Casimir bounds for a Heisenberg magnet on the infinite diamond-decorated square lattice

Site i has spin sᵢ and spin vector Sᵢ (ħ = 1), for which its name also stands. Letters name the sites of a cell, subscripts give the cell's coordinates, and H is the sum of h over all translations. Enclose the ground-state energy per cell, e₀, for
  (a) h = a₀₀·b₀₀ + a₀₀·c₀₀ + a₁₀·b₀₀ + a₁₀·c₀₀ + a₀₀·d₀₀ + a₀₀·f₀₀ + a₀₁·d₀₀ + a₀₁·f₀₀ − b₀₀·c₀₀ − d₀₀·f₀₀, with spin 1/2 on site a; 5/2 on sites b, c, d and f
  (b) h = a₀₀·b₀₀ + a₀₀·c₀₀ + a₁₀·b₀₀ + a₁₀·c₀₀ + a₀₀·d₀₀ + a₀₀·f₀₀ + a₀₁·d₀₀ + a₀₁·f₀₀ + 5b₀₀·c₀₀ + 5d₀₀·f₀₀, with all spins 1
  (c) h = a₀₀·b₀₀ + a₀₀·c₀₀ + a₁₀·b₀₀ + a₁₀·c₀₀ + a₀₀·d₀₀ + a₀₀·f₀₀ + a₀₁·d₀₀ + a₀₁·f₀₀ + 2b₀₀·c₀₀ + 2d₀₀·f₀₀, with spin 1/2 on site a; 5/2 on sites b, c, d and f
  (d) h = 2a₀₀·b₀₀ + 2a₀₀·c₀₀ + 2a₁₀·b₀₀ + 2a₁₀·c₀₀ + 2a₀₀·d₀₀ + 2a₀₀·f₀₀ + 2a₀₁·d₀₀ + 2a₀₁·f₀₀ + b₀₀·c₀₀ + d₀₀·f₀₀, with all spins 5/2

(a) Giving each term its own lowest eigenvalue, e₀ ≥ −53/2. Larger blocks can do better, and the addition of angular momenta solves some of them. Translates of a term count as the same term.

If the spins of two groups of sites add up to p ≥ q, the scalar product of their spin vectors is at least −q(p + 1). Allowing stars (a site with some of its neighbours), write h as the sum of the left sides in
  −b₀₀·c₀₀ ≥ −25/4
  −d₀₀·f₀₀ ≥ −25/4
  a₁₁·(d₁₀ + f₁₀ + b₀₁ + c₀₁ + b₁₁ + c₁₁ + d₁₁ + f₁₁) ≥ −(1/2)·21 = −21/2
So e₀ ≥ −23. Allowing fully connected groups gains nothing. Allowing bipartite blocks (two groups with every bond between them) gains nothing.

For an upper bound, take the state, repeated in every cell, with
  a₀₀ᶻ = −1/2, b₀₀ᶻ = c₀₀ᶻ = d₀₀ᶻ = f₀₀ᶻ = 5/2
A bond between separate factors of the state gives ⟨Sᵢᶻ⟩⟨Sⱼᶻ⟩. This gives ⟨h⟩ = (−1/2)·(5/2) + (−1/2)·(5/2) + (5/2)·(−1/2) + (5/2)·(−1/2) + (−1/2)·(5/2) + (−1/2)·(5/2) + (5/2)·(−1/2) + (5/2)·(−1/2) − (5/2)·(5/2) − (5/2)·(5/2) = −45/2 = −22.5.

Hence −23 ≤ e₀ ≤ −22.5, a gap of 2.2% of the trial energy's depth below the spectrum's mean (at 0).

(b) Term by term, e₀ ≥ −36.

Allowing stars, write h as the sum of the left sides in
  3b₀₀·c₀₀ ≥ −3·1·2 = −6
  3d₀₀·f₀₀ ≥ −6
  b₀₀·(a₀₀ + c₀₀ + a₁₀) ≥ −1·4 = −4
  c₀₀·(a₀₀ + b₀₀ + a₁₀) ≥ −4
  d₀₀·(a₀₀ + f₀₀ + a₀₁) ≥ −4
  f₀₀·(a₀₀ + d₀₀ + a₀₁) ≥ −4
The shared terms add up: 3 + 1 + 1 = 5 for b₀₀·c₀₀, d₀₀·f₀₀. So e₀ ≥ −28.

Over all pairs of a group with total spin S, Σ Sᵢ·Sⱼ = [S(S+1) − Σ sᵢ(sᵢ+1)]/2. Allowing fully connected groups, write h as the sum of the left sides in
  3b₀₀·c₀₀ ≥ −6
  3d₀₀·f₀₀ ≥ −6
  a₀₀·b₀₀ + a₀₀·c₀₀ + b₀₀·c₀₀ ≥ (0 − 3·2)/2 = −3
  a₀₀·d₀₀ + a₀₀·f₀₀ + d₀₀·f₀₀ ≥ −3
  b₀₀·c₀₀ + b₀₀·a₁₀ + c₀₀·a₁₀ ≥ −3
  d₀₀·f₀₀ + d₀₀·a₀₁ + f₀₀·a₀₁ ≥ −3
Here 3 + 1 + 1 = 5 for b₀₀·c₀₀, d₀₀·f₀₀. So e₀ ≥ −24. Allowing bipartite blocks gains nothing.

For an upper bound, take the state, repeated in every cell, with
  the singlets b₀₀·c₀₀ = d₀₀·f₀₀ = −2
  a₀₀ᶻ = 1
This gives ⟨h⟩ = 5·(−2) + 5·(−2) = −20.

Hence −24 ≤ e₀ ≤ −20, a gap of 20% of the trial energy's depth below the spectrum's mean (at 0).

(c) Term by term, e₀ ≥ −49.

Allowing stars, write h as the sum of the left sides in
  b₀₀·(a₀₀ + c₀₀ + a₁₀) ≥ −(5/2)·(9/2) = −45/4
  c₀₀·(a₀₀ + b₀₀ + a₁₀) ≥ −45/4
  d₀₀·(a₀₀ + f₀₀ + a₀₁) ≥ −45/4
  f₀₀·(a₀₀ + d₀₀ + a₀₁) ≥ −45/4
Here 1 + 1 = 2 for b₀₀·c₀₀, d₀₀·f₀₀. So e₀ ≥ −45.

Allowing fully connected groups, write h as the sum of the left sides in
  a₀₀·b₀₀ + a₀₀·c₀₀ + b₀₀·c₀₀ ≥ (3/4 − 3/4 − 2·(35/4))/2 = −35/4
  a₀₀·d₀₀ + a₀₀·f₀₀ + d₀₀·f₀₀ ≥ −35/4
  b₀₀·c₀₀ + b₀₀·a₁₀ + c₀₀·a₁₀ ≥ (3/4 − 2·(35/4) − 3/4)/2 = −35/4
  d₀₀·f₀₀ + d₀₀·a₀₁ + f₀₀·a₀₁ ≥ −35/4
Here 1 + 1 = 2 for b₀₀·c₀₀, d₀₀·f₀₀. So e₀ ≥ −35.

For an upper bound, take the state, repeated in every cell, with
  the singlets b₀₀·c₀₀ = d₀₀·f₀₀ = −35/4
  a₀₀ᶻ = 1/2
This gives ⟨h⟩ = 2·(−35/4) + 2·(−35/4) = −35. The bounds meet, so e₀ = −35.

(d) Term by term, e₀ ≥ −315/2.

Allowing stars, write h as the sum of the left sides in
  (3/2)a₁₁·(d₁₀ + f₁₀ + b₀₁ + c₀₁ + b₁₁ + c₁₁ + d₁₁ + f₁₁) ≥ −(3/2)·(5/2)·21 = −315/4
  (1/2)b₀₀·(a₀₀ + c₀₀ + a₁₀) ≥ −(1/2)·(5/2)·(17/2) = −85/8
  (1/2)c₀₀·(a₀₀ + b₀₀ + a₁₀) ≥ −85/8
  (1/2)d₀₀·(a₀₀ + f₀₀ + a₀₁) ≥ −85/8
  (1/2)f₀₀·(a₀₀ + d₀₀ + a₀₁) ≥ −85/8
Here 3/2 + 1/2 = 2 for a₀₁·d₀₀, a₀₁·f₀₀, a₁₀·b₀₀, a₁₀·c₀₀, a₀₀·b₀₀, a₀₀·c₀₀, a₀₀·d₀₀, a₀₀·f₀₀; 1/2 + 1/2 = 1 for b₀₀·c₀₀, d₀₀·f₀₀. So e₀ ≥ −485/4 = −121.25.

Allowing fully connected groups, write h as the sum of the left sides in
  (3/2)a₁₁·(d₁₀ + f₁₀ + b₀₁ + c₀₁ + b₁₁ + c₁₁ + d₁₁ + f₁₁) ≥ −315/4
  (1/2)[a₀₀·b₀₀ + a₀₀·c₀₀ + b₀₀·c₀₀] ≥ (1/2)(3/4 − 3·(35/4))/2 = −51/8
  (1/2)[a₀₀·d₀₀ + a₀₀·f₀₀ + d₀₀·f₀₀] ≥ −51/8
  (1/2)[b₀₀·c₀₀ + b₀₀·a₁₀ + c₀₀·a₁₀] ≥ −51/8
  (1/2)[d₀₀·f₀₀ + d₀₀·a₀₁ + f₀₀·a₀₁] ≥ −51/8
Here 3/2 + 1/2 = 2 for a₀₁·d₀₀, a₀₁·f₀₀, a₁₀·b₀₀, a₁₀·c₀₀, a₀₀·b₀₀, a₀₀·c₀₀, a₀₀·d₀₀, a₀₀·f₀₀; 1/2 + 1/2 = 1 for b₀₀·c₀₀, d₀₀·f₀₀. So e₀ ≥ −417/4 = −104.25. Allowing bipartite blocks gains nothing.

For an upper bound, take the state, repeated in every cell, with
  a₀₀ᶻ = −5/2, b₀₀ᶻ = c₀₀ᶻ = d₀₀ᶻ = f₀₀ᶻ = 5/2
This gives ⟨h⟩ = 2·(−5/2)·(5/2) + 2·(−5/2)·(5/2) + 2·(5/2)·(−5/2) + 2·(5/2)·(−5/2) + 2·(−5/2)·(5/2) + 2·(−5/2)·(5/2) + 2·(5/2)·(−5/2) + 2·(5/2)·(−5/2) + (5/2)·(5/2) + (5/2)·(5/2) = −175/2 = −87.5.

Hence −104.25 ≤ e₀ ≤ −87.5, a gap of 19% of the trial energy's depth below the spectrum's mean (at 0).